Ground-state bootstrap of three planar rotors with ferromagnetic coupling

The angles φⱼ have period 2π, and nⱼ = −i ∂/∂φⱼ has no cut-off. H = n₁² + n₂² + 0.5n₃² + V, with
  V = −4 cos φ₁ − 4 cos φ₂ − 4 cos φ₃ − cos(φ₁ − φ₃) − cos(φ₁ − φ₂) − cos(φ₂ − φ₃).
Bound the ground energy E₀ on both sides.

Bounds, including derived ones, are rounded outwards (lower ones down, upper ones up). Gaps and growth factors come from the printed numbers.

The ground state is invariant under (φ₁, φ₂, φ₃) → (−φ₁, −φ₂, −φ₃) and (φ₁, φ₂) → (φ₂, φ₁). For an angle θ, write i[H, θ] = 2κm with [θ, m] = i, and V′ = i[m, V]. The stationarity of m sin tθ is the recursion 2κt⟨m cos tθ m⟩ = ⟨V′ sin tθ⟩ − ½κt³⟨cos tθ⟩. For instance, at t = 1:
  θ = φ₁: κ = 1, m = n₁, V′ = 4 sin φ₁ + sin(φ₁ − φ₃) + sin(φ₁ − φ₂)
    ⟨m cos θ m⟩ = 1 − 0.25⟨cos φ₁⟩ + 0.25⟨cos φ₂⟩ + 0.25⟨cos φ₃⟩ − ⟨cos 2φ₁⟩ − 0.25⟨cos(2φ₁ − φ₃)⟩ − 0.25⟨cos(2φ₁ − φ₂)⟩
  θ = φ₁ − φ₃: κ = 1.5, m = (2n₁ − n₃)/3, V′ = (8 sin φ₁ − 4 sin φ₃ + 3 sin(φ₁ − φ₃) + 2 sin(φ₁ − φ₂) + sin(φ₂ − φ₃))/3
    ⟨m cos θ m⟩ = (6 + 8⟨cos φ₁⟩ + 16⟨cos φ₃⟩ − 9⟨cos(φ₁ − φ₃)⟩ + 2⟨cos(φ₁ − φ₂)⟩ + 4⟨cos(φ₂ − φ₃)⟩ − 16⟨cos(2φ₁ − φ₃)⟩ − 8⟨cos(φ₁ − 2φ₃)⟩ − 6⟨cos(2φ₁ − 2φ₃)⟩ − 4⟨cos(2φ₁ − φ₂ − φ₃)⟩ − 2⟨cos(φ₁ + φ₂ − 2φ₃)⟩)/36
  θ = φ₁ − φ₂: κ = 2, m = 0.5n₁ − 0.5n₂, V′ = 2 sin φ₁ − 2 sin φ₂ + 0.5 sin(φ₁ − φ₃) + sin(φ₁ − φ₂) − 0.5 sin(φ₂ − φ₃)
    ⟨m cos θ m⟩ = (2 + 4⟨cos φ₁⟩ + 4⟨cos φ₂⟩ + ⟨cos(φ₁ − φ₃)⟩ − 4⟨cos(φ₁ − φ₂)⟩ + ⟨cos(φ₂ − φ₃)⟩ − 4⟨cos(2φ₁ − φ₂)⟩ − 4⟨cos(φ₁ − 2φ₂)⟩ − ⟨cos(2φ₁ − φ₂ − φ₃)⟩ − 2⟨cos(2φ₁ − 2φ₂)⟩ − ⟨cos(φ₁ − 2φ₂ + φ₃)⟩)/16

For a real periodic F, H is the local energy ε = (H exp F)/exp F plus a positive form in the operators ∂ⱼ − ∂ⱼF. Take
  F = 1.28 cos φ₁ + 1.28 cos φ₂ + 1.95 cos φ₃ + 0.17 cos(φ₁ − φ₃) + 0.14 cos(φ₁ − φ₂) + 0.17 cos(φ₂ − φ₃)
  ∂₁F = −1.28 sin φ₁ − 0.17 sin(φ₁ − φ₃) − 0.14 sin(φ₁ − φ₂)
  ∂₂F = −1.28 sin φ₂ + 0.14 sin(φ₁ − φ₂) − 0.17 sin(φ₂ − φ₃)
  ∂₃F = −1.95 sin φ₃ + 0.17 sin(φ₁ − φ₃) + 0.17 sin(φ₂ − φ₃)
  ε = −2.651975 − 3.06495 cos φ₁ − 3.06495 cos φ₂ − 3.4602 cos φ₃ + 0.8192 cos 2φ₁ − 0.7688 cos(φ₁ − φ₃) − 0.73445 cos(φ₁ − φ₂) + 0.8192 cos 2φ₂ − 0.7688 cos(φ₂ − φ₃) + 0.950625 cos 2φ₃ + 0.2176 cos(2φ₁ − φ₃) + 0.1792 cos(2φ₁ − φ₂) + 0.16575 cos(φ₁ − 2φ₃) + 0.1792 cos(φ₁ − 2φ₂) + 0.2176 cos(2φ₂ − φ₃) + 0.16575 cos(φ₂ − 2φ₃) + 0.021675 cos(2φ₁ − 2φ₃) + 0.0238 cos(2φ₁ − φ₂ − φ₃) + 0.0196 cos(2φ₁ − 2φ₂) + 0.01445 cos(φ₁ + φ₂ − 2φ₃) + 0.0238 cos(φ₁ − 2φ₂ + φ₃) + 0.021675 cos(2φ₂ − 2φ₃)
A sum of squares proves ε ≥ −10.86, so E₀ ≥ −10.86.

At level L, an operator O combines products of up to L of V's exponentials, and of up to L − 1 with one nⱼ. Every state has ⟨O†O⟩ ≥ 0, and the ground state is stationary and has ⟨O†[H, O]⟩ ≥ 0 too. The least and greatest ⟨H⟩ that they allow bound E₀, by exactly checked semidefinite duals. The gap is from the lower bound to the best trial energy, relative to the zero-point energy, E₀ − min V ≈ 4.45.

L | operators | lower, from ⟨O†O⟩ alone | lower | upper | gap | seconds
1 | 16 | −10.85 | −10.82 | none | 0.060 | 0.1
2 | 94 | −10.564 | −10.5544 | −9.91 | 5.4×10⁻⁴ | 5

Trial states give E₀ ≤ −10.524 (a product state) and E₀ ≤ −10.5520 (all |nⱼ| ≤ 9). With constraints left out at level 2:

restriction | lower | distance from the best trial energy grows by
only multiples of one term's angle | −10.5547 | ×1.1
⟨O†[H, O]⟩ ≥ 0 only at level 1, stationarity kept | −10.564 | ×5.0
no product of two exponentials | −10.570 | ×7.5
no new operator uses φ₁ − φ₃ or φ₂ − φ₃ | −10.5547 | ×1.1
no new operator uses φ₁ − φ₂ | −10.5546 | ×1.1

The constraints bound other means too. The last two columns are uncertified.

mean of | certified at level 2, with ⟨H⟩ ≤ the trial energy | an optimum of ⟨O†O⟩ ≥ 0 at level 1 | product state
cos(φ₁ − φ₂) | [0.7423, 0.7438] | 0.75 | 0.73
cos(φ₁ − φ₃) | [0.77711, 0.77795] | 0.78 | 0.76
cos φ₁ | [0.84953, 0.85032] | 0.85 | 0.85
n₁² | [0.7765, 0.7807] | 0.66 | 0.78
n₁n₂ | [−0.0620, −0.0604] | −0.052 | 0 within 10⁻⁴
n₃² | [1.1182, 1.1216] | 1.00 | 1.13

O = −0.2 sin φ₁ − 0.2 sin φ₂ − sin φ₃ has zero mean, ⟨O[H, O]⟩ ≤ 0.471 and ⟨O²⟩ ≥ 0.216, so E₁ − E₀ ≤ 2.181 (diagonalization gives 2.117). The harmonic approximation min V + ½Σω, with min V ≈ −15 and ω ≈ 2.27, 3.29, 3.74, gives −10.35, which is provably too high.